Borromean windows of AAAAB and its parts, in Gaussian wells

Particles move in the three-dimensional continuum at zero total momentum, with H = Σkᵢpᵢ² + gΣxᵢⱼ v(rᵢⱼ), p = −i∇ and v(r) = −exp(−r²). Here k = ħ²/2m is 1 for A and 1/4 for B, and x is 1.3 for AA and 1 for AB. Like particles are bosons. For AAA, AAB, AAAA, AAAB and AAAAB, numbered as written, bound the critical g above which H has negative spectrum. Which can be bound while none of their parts is?

Bounds are rounded outwards (lower ones down, upper ones up), which can only narrow a proved window. The table's ratios come from the printed bounds, and are also rounded outwards.

Counting nodes at zero energy shows that p² + gv first binds at g₀ ∈ [2.684, 2.6841]. So a pair binds at g₀(kᵢ + kⱼ)/x, which is in [4.129, 4.130] for AA and [3.355, 3.356] for AB.
If the kinetic energy T is at least Σaᵢⱼpᵢⱼ², with each pᵢⱼ conjugate to rᵢⱼ, then H ≥ 0 for g ≤ g₀ min(a/x). The naive shares (kᵢ + kⱼ)/(number of bodies − 1) drop each pair's overall motion, and Hall and Post's (kᵢ + kⱼ)(mᵢ + mⱼ)/Σm do not. Better still, take a simplex with squared edges Dᵢⱼ, put (Dⱼₗ − Dᵢₗ)/2Dᵢⱼ of each spectator's pₗ into pᵢⱼ, match T whenever pᵢ = −pⱼ and the rest vanish, and tune D until a is nearly proportional to x. Shares and their equations are exact rationals, used unrounded, and decimals of a/x are rounded down. In the other direction, a trial state has negative energy above g = ⟨T⟩/⟨−Σxv⟩.

AAA. For AA, the naive a/x = 10/13 gives 2.064, and Hall and Post's 40/39 gives 2.752. A Gaussian with ⟨r²⟩ ≈ 3.00 has ⟨T⟩ ≤ 3.001 and ⟨Σxv⟩ ≤ −0.7505, so its energy is negative from g = 3.999.

AAB. For AA and AB, the naive a/x = (10/13, 5/8) gives 1.677, and Hall and Post's (20/39, 25/24) gives only 1.376. Edges D₁₂ = 25 and D₁₃ = 18 give p₁₂ = (p₁ − p₂)/2 and p₁₃ = (p₁ − p₃)/2 − (7/36)p₂. Matching needs
a₁₂ + 0.9645 a₁₃ ≈ 2
(1/4) a₁₂ + 1.0934 a₁₃ ≈ 1.25
so T ≈ 1.151 p₁₂² + 0.8800 (p₁₃² + p₂₃²). Now a/x ≥ (0.8855, 0.8800), and nothing binds up to 2.361. A Gaussian with ⟨r²⟩ ≈ (3.69, 2.73) has ⟨T⟩ ≤ 2.153 and ⟨Σxv⟩ ≤ −0.6241, so its energy is negative from g = 3.450.

AAAA. For AA, the naive a/x = 20/39 gives 1.376, and Hall and Post's 10/13 gives 2.064. A Gaussian with ⟨r²⟩ ≈ 3.00 has ⟨T⟩ ≤ 4.501 and ⟨Σxv⟩ ≤ −1.501, so its energy is negative from g = 2.999.

AAAB. For AA and AB, the naive a/x = (20/39, 5/12) gives 1.118, and Hall and Post's (0.4395, 25/28) gives 1.179. Edges D₁₂ = 14 and D₁₄ = 10 give p₁₂ = (p₁ − p₂)/2 and p₁₄ = (p₁ − p₄)/2 − (1/5)(p₂ + p₃). Matching needs
(3/2) a₁₂ + (49/50) a₁₄ = 2
(1/2) a₁₂ + (59/50) a₁₄ = 5/4
so T = (227/256) (p₁₂² + p₁₃² + p₂₃²) + (175/256) (p₁₄² + p₂₄² + p₃₄²). Now a/x ≥ (0.6820, 0.6835), and nothing binds up to 1.830. A Gaussian with ⟨r²⟩ ≈ (3.52, 2.59) has ⟨T⟩ ≤ 3.481 and ⟨Σxv⟩ ≤ −1.302, so its energy is negative from g = 2.674.

AAAAB. For AA and AB, the naive a/x = (5/13, 5/16) gives 0.838, and Hall and Post's (5/13, 25/32) gives 1.032. Edges D₁₂ = 45 and D₁₅ = 32 give p₁₂ = (p₁ − p₂)/2 and p₁₅ = (p₁ − p₅)/2 − (13/64)(p₂ + p₃ + p₄). Matching needs
2 a₁₂ + 0.9888 a₁₅ ≈ 2
(3/4) a₁₂ + 1.2644 a₁₅ ≈ 1.25
so T ≈ 0.7234 (p₁₂² + p₁₃² + p₁₄² + p₂₃² + p₂₄² + p₃₄²) + 0.5595 (p₁₅² + p₂₅² + p₃₅² + p₄₅²). Now a/x ≥ (0.5564, 0.5595), and nothing binds up to 1.493. A Gaussian with ⟨r²⟩ ≈ (3.42, 2.51) has ⟨T⟩ ≤ 4.865 and ⟨Σxv⟩ ≤ −2.228, so its energy is negative from g = 2.184.

Sums of correlated Gaussians (their number and time in brackets) give upper bounds. The last column is the critical g relative to the g at which one of the cluster's pairs first binds, so it is at most 1.
cluster | critical g ≥ | ≤, small basis | ≤, large basis | ratio
AAA | 2.752 | 3.281 (8, 0.2 s) | 3.279 (32, 2.0 s) | [0.666, 0.795]
AAB | 2.361 | 2.837 (8, 0.1 s) | 2.818 (32, 0.8 s) | [0.703, 0.840]
AAAA | 2.064 | 2.609 (6, 0.5 s) | 2.606 (28, 12 s) | [0.499, 0.632]
AAAB | 1.830 | 2.326 (6, 0.2 s) | 2.314 (28, 3.8 s) | [0.545, 0.690]
AAAAB | 1.493 | 1.950 (6, 1.3 s) | 1.944 (28, 32 s) | [0.444, 0.580]
AAA is bound with no bound part for 3.279 < g ≤ 4.129. AAB is bound with no bound part for 2.818 < g ≤ 3.355. AAAA is bound with no bound part for 2.606 < g ≤ 2.752. AAAB is bound with no bound part for 2.314 < g ≤ 2.361. AAAAB has negative spectrum before any pair does, but AAAB is only excluded up to 1.830, so which of them binds first is undecided.